A one-dimensional mixture of three Bose gases and one Fermi gas with contact repulsion

Spinless particles fill an infinite line, with ħ = 1, total density 1 and pair potentials λc δ(x − x′). We bound the ground-state energy per particle, E, at λ = 0.05, 0.2, 0.5 and 2.

Species | Density | Mass | c with A | c with B | c with C | c with D
A (boson) | 0.4 | 1 | 3 | 5 | 1 | 3
B (boson) | 0.1 | 1.25 | 5 | 3 | 1 | 2
C (boson) | 0.2 | 0.5 | 1 | 1 | 2 | 1
D (fermion) | 0.3 | 1 | 3 | 2 | 1 | –

Bounds on E and e(γ) are rounded outwards (lower ones down, upper ones up). Gaps come from the printed numbers.

A Lieb–Liniger gas of density n, inverse mass μ and coupling g has the energy density μn³e(γ)/2, with γ = g/(μn). Here e rises from γ at weak coupling to π²/3, and is enclosed from its integral equation, at the unrounded γ. The lowest state of any symmetry is bosonic, so this is a lower bound for any set of species that share μ and g. Split H into such pieces, where the μ's of those that hold a species add to at most its 1/mass, and the g's of those that hold a pair to at most its λc. The pieces' energies add to a lower bound. Like fermions never meet, so their coupling counts as ∞.

λ | Piece | n | μ | g | γ | e(γ) ≥ | Energy
0.05 | ABCD | 1 | 0.074 | 0.05 | 0.676 | 0.4691 | 0.01736
0.05 | ABD | 0.8 | 0.057 | 0.05 | 1.10 | 0.6854 | 0.01000
0.05 | AB | 0.5 | 0.65 | 0.04 | 0.123 | 0.1057 | 0.00429
0.05 | AD | 0.7 | 0.0097 | 0.01 | 1.47 | 0.8511 | 0.00142
0.05 | B | 0.1 | 0.019 | 0.01 | 5.26 | 1.811 | 0.00002
0.05 | C | 0.2 | 1.926 | 0.05 | 0.130 | 0.1110 | 0.00086
0.05 | D | 0.3 | 0.8593 | ∞ | ∞ | 3.289 | 0.03815
So E ≥ 0.0721. Unused coupling: AB 0.11, AD 0.04.
0.2 | ABCD | 1 | 0.3 | 0.2 | 0.667 | 0.4640 | 0.0696
0.2 | ABD | 0.8 | 0.21 | 0.2 | 1.19 | 0.7290 | 0.0392
0.2 | AD | 0.7 | 0.19 | 0.2 | 1.50 | 0.8637 | 0.0281
0.2 | B | 0.1 | 0.29 | 0.2 | 6.90 | 2.030 | 0.0003
0.2 | C | 0.2 | 1.7 | 0.2 | 0.588 | 0.4189 | 0.0028
0.2 | D | 0.3 | 0.3 | ∞ | ∞ | 3.289 | 0.0133
So E ≥ 0.153. Unused coupling: AB 0.6.
0.5 | ABCD | 1 | 0.43 | 0.5 | 1.16 | 0.7163 | 0.1540
0.5 | ABD | 0.8 | 0.31 | 0.5 | 2.02 | 1.055 | 0.0837
0.5 | AD | 0.7 | 0.26 | 0.5 | 2.75 | 1.283 | 0.0572
0.5 | B | 0.1 | 0.06 | 0.5 | 83.3 | 3.137 | 0.0001
0.5 | C | 0.2 | 1.57 | 0.5 | 1.59 | 0.8993 | 0.0056
So E ≥ 0.300. Unused coupling: AB 1.5.
2 | ABCD | 1 | 0.51 | 2 | 3.92 | 1.568 | 0.3998
2 | ABD | 0.8 | 0.29 | 2 | 8.62 | 2.202 | 0.1635
2 | AD | 0.7 | 0.2 | 2 | 14.3 | 2.543 | 0.0872
2 | C | 0.2 | 1.49 | 2 | 6.71 | 2.008 | 0.0120
So E ≥ 0.662. Unused coupling: AB 6, BB 2.

From above, a group of species shares one Lieb–Liniger wavefunction, with μ averaged over its particles and g over its pairs. Groups that overlap are independent, and add the mean field λc n n′ for each two of their species. Separate domains divide the line; n is then the density inside one, and its energy is weighted by its share.

λ | Group | Domain (share) | n | μ | g | γ | e(γ) ≤ | Energy
0.05 | AB | 1 (1) | 0.5 | 0.96 | 0.182 | 0.379 | 0.2894 | 0.01736
0.05 | C | 1 (1) | 0.2 | 2 | 0.1 | 0.250 | 0.2010 | 0.00161
0.05 | D | 1 (1) | 0.3 | 1 | ∞ | ∞ | 3.290 | 0.04442
Mean field adds 0.02900, so E ≤ 0.0924.
0.2 | AB | 1 (1) | 0.5 | 0.96 | 0.728 | 1.52 | 0.8691 | 0.0521
0.2 | C | 1 (1) | 0.2 | 2 | 0.4 | 1.00 | 0.6393 | 0.0051
0.2 | D | 1 (1) | 0.3 | 1 | ∞ | ∞ | 3.290 | 0.0444
Mean field adds 0.1160, so E ≤ 0.218.
0.5 | A | 1 (0.38) | 20/19 | 1 | 1.5 | 1.43 | 0.8314 | 0.1842
0.5 | B | 2 (0.62) | 5/31 | 0.8 | 1.5 | 11.6 | 2.414 | 0.0025
0.5 | C | 2 (0.62) | 10/31 | 2 | 1 | 1.55 | 0.8827 | 0.0184
0.5 | D | 2 (0.62) | 15/31 | 1 | ∞ | ∞ | 3.290 | 0.1155
Mean field adds 0.1129, so E ≤ 0.434.
2 | A | 1 (0.41) | 40/41 | 1 | 6 | 6.15 | 1.939 | 0.3691
2 | B | 2 (0.1) | 1 | 0.8 | 6 | 7.50 | 2.097 | 0.0839
2 | C | 3 (0.49) | 20/49 | 2 | 4 | 4.90 | 1.753 | 0.0584
2 | D | 3 (0.49) | 30/49 | 1 | ∞ | ∞ | 3.290 | 0.1850
Mean field adds 0.2449, so E ≤ 0.942.

Method | λ = 0.05 | λ = 0.2 | λ = 0.5 | λ = 2
E ≥, pieces of one species (0.08 s per λ) | 0.0555 | 0.077 | 0.104 | 0.146
E ≥, pieces of up to two species (0.1 s) | 0.0647 | 0.119 | 0.212 | 0.411
E ≥, pieces of up to three species (0.2 s) | 0.0716 | 0.151 | 0.292 | 0.621
E ≥, pieces of up to four species (0.2 s) | 0.0721 | 0.153 | 0.300 | 0.662
E ≤, all independent | 0.0946 | 0.234 | 0.495 | 1.707
E ≤, one group | 1.9411 | 1.942 | 1.942 | 1.942
E ≤, all apart | 0.1890 | 0.376 | 0.604 | 1.118
E ≤, best grouping | 0.0924 | 0.218 | 0.434 | 0.942
best gap/upper bound | 22% | 30% | 31% | 30%